Intermediate Hamiltonians for a two-Yukawa nucleon–nucleon potential

In the continuum in three dimensions, H = −41.5∇² + V(r), in MeV and fm, with V(r) = (1400e^(−3r) − 620e^(−1.5r))/r. Bound the lowest level E with ℓ = 0, by splitting off a solvable Coulomb Hamiltonian H₀ and projecting the rest on N functions. Errors, in brackets, are relative to the binding energy.

Bounds are rounded outwards (lower ones down, upper ones up), and the Sturmians' κ and Z in the safe direction. Errors come from the printed numbers.

Write H = H₀ + W with W > 0. By Cauchy–Schwarz, W ≥ Σ|i⟩(B⁻¹)ᵢⱼ⟨j| for any N functions, where Bᵢⱼ = ⟨i|1/W|j⟩. Bazley takes H₀'s lowest eigenstates, so the levels are bounded below by those of an N×N matrix, but capped at the first level of H₀ that is left out. Ritz's upper bound uses ⟨i|W|j⟩ in place of B⁻¹. Integrals and eigenvalues are enclosed in interval arithmetic, and errors are measured from the middle of a validated node count's interval. The tables give that matrix's lowest eigenvalue, the cap, and the resulting bounds.

For ℓ = 0, −2.517 < E < −2.516. The base potential −73/r leaves W = (73 − 620e^(−1.5r) + 1400e^(−3r))/r. H₀'s levels begin −5329/166, −5329/664 and −5329/1494, and its first two reduced radial functions are r e^(−73r/83) and (1 − 73r/166)r e^(−73r/166). In the first, ⟨1/W⟩ ≈ 0.0714013, whose inverse 14.0053 replaces ⟨W⟩ ≈ 73.5699. For N = 2, with normalized functions, B ≈ [[0.0714013, 0.00397684], [0.00397684, 0.0974536]] and B⁻¹ ≈ [[14.0373, −0.572825], [−0.572825, 10.2847]].
N | matrix's lowest | cap | lower | Ritz
1 | −18.10 | −5329/664 | −18.1 (619%) | 41.5 (1750%)
2 | −18.08 | −5329/1494 | −18.1 (619%) | 1.16 (146%)
3 | −18.07 | −5329/2656 | −18.1 (619%) | 0.41 (116%)
4 | −18.07 | −5329/4150 | −18.1 (619%) | 0.15 (106%)
6 | −18.07 | −5329/8134 | −18.1 (619%) | 0.04 (102%)

The deeper base −210/r, tuned for N = 6, has the levels −22050/83, −11025/166 and −2450/83. In its lowest state, ⟨1/W⟩ ≈ 0.00324408, whose inverse 308.254 replaces ⟨W⟩ ≈ 994.091. For N = 2, with normalized functions, B ≈ [[0.00324408, −0.00148777], [−0.00148777, 0.0123134]] and B⁻¹ ≈ [[326.337, 39.4297], [39.4297, 85.9764]].
N | matrix's lowest | cap | lower | Ritz
1 | 42.59 | −11025/166 | −66.5 (2540%) | 729 (29100%)
2 | −4.349 | −2450/83 | −29.6 (1080%) | 0.72 (129%)
3 | −4.726 | −11025/664 | −16.7 (564%) | −0.91 (64%)
4 | −4.742 | −882/83 | −10.63 (322%) | −1.26 (50%)
6 | −4.742 | −450/83 | −5.43 (116%) | −1.27 (50%)
The cap sets the lower bound on E at N = 1, 2, 3, 4 and 6.

Bound Coulomb states are not complete, but the Sturmians Sₙ, which are r e^(−κr) times Laguerre polynomials orthonormal in the weight 1/r, are. With a base −Z/r, they make H₀ + 41.5κ² diagonal, with entries 83κ(n + 1) − Z for n = 0, 1, …. Projecting W on Sₙ/r then proves E ≥ −41.5κ² if that diagonal plus B⁻¹ is positive, and no omitted entry is negative. Any Z ≥ 69 keeps W positive, and Z is taken about as large as the omitted entries allow. The Ritz column uses its own κ, at which −41.5κ² is its result. For N = 1, κ = 0.519 and Z = 84 give the entries −40.923 and 2.154, and B⁻¹ ≈ 40.9318 lifts the first to 0.0088. For N = 2, κ = 0.424 and Z = 104 give the entries −68.808, −33.616 and 1.576. Then B ≈ [[0.014146558, 0.0026501202], [0.0026501202, 0.011454583]], and the sum [[5.08310, −17.0954], [−17.0954, 57.6405]] has determinant 0.74.
N | κ | Z | lower | Sturmian Ritz | time
1 | 0.519 | 84 | −11.18 (344%) | none found | 80 ms
2 | 0.424 | 104 | −7.47 (197%) | none found | 0.2 s
3 | 0.373 | 123 | −5.78 (130%) | none found | 0.3 s
4 | 0.341 | 140 | −4.83 (92%) | none found | 0.4 s
6 | 0.299 | 173 | −3.72 (48%) | none found | 0.7 s
From below, four Sturmians beat the best result with six bound states.